An image state outside a metal

The image charge is 1, and its plane lies β = 8 behind the wall, so v = 0.25/(z + 8). In atomic units H = −½ d²/dz² + V on the continuum z > 0, with a hard wall at 0 and V = −v. Enclose E, the second level.

Bounds are rounded outwards (lower ones down, upper ones up), and coefficients so as to lower each tangent and raise the parabola. Gaps and percentages come from the printed numbers.

Near 0, v ≈ 0.03125 − (1/256)z, and far out v ≈ 0.25/z − 2/z². Since V ≥ −0.25/z, the Coulomb level with one node, n = 2, gives E ≥ −0.25²/(2·2²) = −1/128. V is convex in 1/z, so it lies above its tangent at z = 27, −0.001633 − 0.1488/z. Hence E ≥ −0.001633 − 0.1488²/(2·2²) ≥ −0.004401. V is concave in z², so it lies below the parabola −0.005083 + 0.0000003936z² that touches at z = 63. Its frequency is ω = √0.0000007872, so E ≤ −0.005083 + 3.5ω ≤ −0.001977.

Some values, each from the unrounded v:
z | z·v | V | tangent | parabola
1 | 0.0278 | −0.0278 | −0.150 | −0.00508
5 | 0.0962 | −0.0192 | −0.0314 | −0.00507
10 | 0.139 | −0.0139 | −0.0165 | −0.00504
20 | 0.179 | −0.00893 | −0.00907 | −0.00493
40 | 0.208 | −0.00521 | −0.00535 | −0.00445
50 | 0.216 | −0.00431 | −0.00461 | −0.00410
70 | 0.224 | −0.00321 | −0.00376 | −0.00315
100 | 0.231 | −0.00231 | −0.00312 | −0.00115
200 | 0.240 | −0.00120 | −0.00238 | 0.0107

Temple's E ≥ ⟨H⟩ − variance/(ρ − ⟨H⟩) needs a floor ρ under all but two levels. The tangent at z = 49, with n = 3, gives −0.000616 − 0.1848²/(2·3²) ≥ −0.002514. That is used as ρ.

Lehmann's and Ritz's bounds from z (1 + αz)exp(−αz), with a geometric sequence of α chosen afresh in each row. The moments (uncertified) are Ritz's, and the variance is that of the mixture with the highest Temple bound. Gaps are relative to the binding at the best upper bound.
functions | first α | ratio | ⟨z⟩ | ⟨v⟩ | variance | lower | upper | gap/binding | seconds, given the α
2 | 0.076 | 1.2 | 47.1 | 0.00557 | 1.1e-8 | −0.003416 | −0.003403 | 0.0038 | 0.009
3 | 0.076 | 1.2 | 47.9 | 0.00546 | 4.4e-11 | −0.003404658 | −0.003404616 | 1.2e-5 | 0.01
4 | 0.05 | 1.2 | 47.9 | 0.00547 | 1.3e-10 | −0.00340477 | −0.00340461 | 4.7e-5 | 0.01
6 | 0.05 | 1.2 | 47.9 | 0.00547 | 2.3e-12 | −0.0034046302 | −0.0034046275 | 7.9e-7 | 0.02

So −0.0034046302 ≤ E ≤ −0.0034046275. Half of the variance comes from z < 5.8 with two functions, and from z < 7.8 with 6. Relative to the binding energy, the earlier lower bounds fall short of the best upper one by 129% (Coulomb) and 29% (tangent). The state is bound by about 92.6 meV, 2.5 nm above the wall on average.

Varying β:
β | tangent | parabola | lower | upper
2.8 | −0.00598 | −0.00229 | −0.0048275 | −0.0048274
5.6 | −0.004978 | −0.002107 | −0.0038889 | −0.0038888
8 | −0.004401 | −0.001977 | −0.0034047 | −0.0034046
11.2 | −0.003848 | −0.001831 | −0.0029619 | −0.0029618
22.4 | −0.002761 | −0.001483 | −0.0021310 | −0.0021309